Ranking 4 shapes of H₆⁵⁺

Shape I: Sites 1–6 are fixed in the xy plane at (0,2), (1,1), (2,0), (2,2), (3,1) and (4,2), with x in units of 0.8 and y in units of 0.8√3.
Shape II: Sites 1–6 are fixed in the xy plane at (0,0), (2,0), (3,1), (5,1), (6,0) and (7,1), with x in units of 0.8 and y in units of 0.8√3.
Shape III: Sites 1–6 are fixed in the xy plane at (0,1), (2,1), (3,0), (3,2), (4,1) and (6,1), with x in units of 0.8 and y in units of 0.8√3.
Shape IV: Sites 1–6 are fixed in the xy plane at (0,1), (1,0), (1,2), (3,2), (5,2) and (7,2), with x in units of 0.8 and y in units of 0.8√3.
Each site holds a proton. An electron in ℝ³ has H = −½Δ − Σ Zᵢ/rᵢ in atomic units, Zᵢ being the 6 charges and rᵢ its distances to them. How do I, II, III and IV rank by the ground energy E, and by E + U with the nuclear repulsion U?

Bounds are rounded outwards (lower ones down, upper ones up). Differences and the percentage come from the printed bounds.

First, each one's point group, its repulsion, and the upper bound from an atomic orbital exp(−Zᵢrᵢ) on the best site:
I (D₃h): U = 9/1.6 + 3/√7.68 + 3/3.2 is in [7.6450, 7.6451]. Site 2 feels the potential 4/1.6 + 1/2.77 ≈ 2.86, and gives E ≤ −3.09.
II (Cs): U = 6/1.6 + 3/√7.68 + 2/3.2 + 2/√17.92 + 1/4.8 + 1/√33.28 is in [6.3116, 6.3117]. Site 4 feels the potential 3/1.6 + 1/2.77 + 1/4.23 ≈ 2.47, and gives E ≤ −2.76.
III (D₂h): U = 7/1.6 + 5/√7.68 + 2/3.2 + 1/4.8 is in [7.0125, 7.0126]. Site 2 feels the potential 4/1.6 + 1/3.2 ≈ 2.81, and gives E ≤ −3.04.
IV (Cs): U = 5/1.6 + 2/√7.68 + 3/3.2 + 2/√17.92 + 1/4.8 + 1/√30.72 + 1/√33.28 is in [5.8187, 5.8188]. Site 4 feels the potential 2/1.6 + 1/2.77 + 2/3.2 ≈ 2.24, and gives E ≤ −2.59.

By Lieb's monotonicity theorem, E can't fall if none of the 15 distances shrinks.
E(I) ≤ E(IV): sending I's sites 1–6 to IV's 2, 1, 6, 3, 5, 4 stretches R₁₃ from 3.2 to 5.54, R₁₄ from 1.6 to 2.77, R₁₅ from 2.77 to 4.23, R₂₃ from 1.6 to 5.77, R₂₅ from 1.6 to 4.23, R₃₄ from 2.77 to 4.8 and 1 more.

Write E = −k²/2. Relative to −½Δ + k²/2, each k/rᵢ has the eigenvalue 1/n on the nth shell of Sturmians (hydrogen orbitals with exponent k) about its site. Raising these to 1/(N+1) past shell N can only strengthen the attraction, and dropping them only weaken it, so finite matrices enclose E (Birman–Schwinger). The table has these enclosures, and how many of the 6 pairs they order.
N | I | II | III | IV | by E | by E+U | time
2 | [−4.13, −2.44] | [−3.95, −1.97] | [−4.06, −2.26] | [−3.86, −1.76] | 0 | 0 | 50 ms
4 | [−3.65, −3.45] | [−3.17, −2.70] | [−3.49, −3.20] | [−2.98, −2.46] | 4 | 4 | 50 ms
6 | [−3.622, −3.590] | [−3.07, −2.94] | [−3.444, −3.399] | [−2.86, −2.73] | 6 | 6 | 0.1 s
8 | [−3.616, −3.602] | [−3.047, −3.010] | [−3.436, −3.419] | [−2.838, −2.798] | 6 | 6 | 0.6 s
10 | [−3.6132, −3.6059] | [−3.042, −3.026] | [−3.4329, −3.4241] | [−2.832, −2.814] | 6 | 6 | 2.2 s

With the best bounds above, the differences in E are III − I in [0.173, 0.190], II − III in [0.382, 0.407] and IV − II in [0.194, 0.228]. So I < III < II < IV. The widest enclosure is 2.3% of the least difference between I and IV, 0.7739. The differences in E + U are II − IV in [0.264, 0.299], III − II in [0.293, 0.319] and I − III in [0.443, 0.460]. So IV < II < III < I.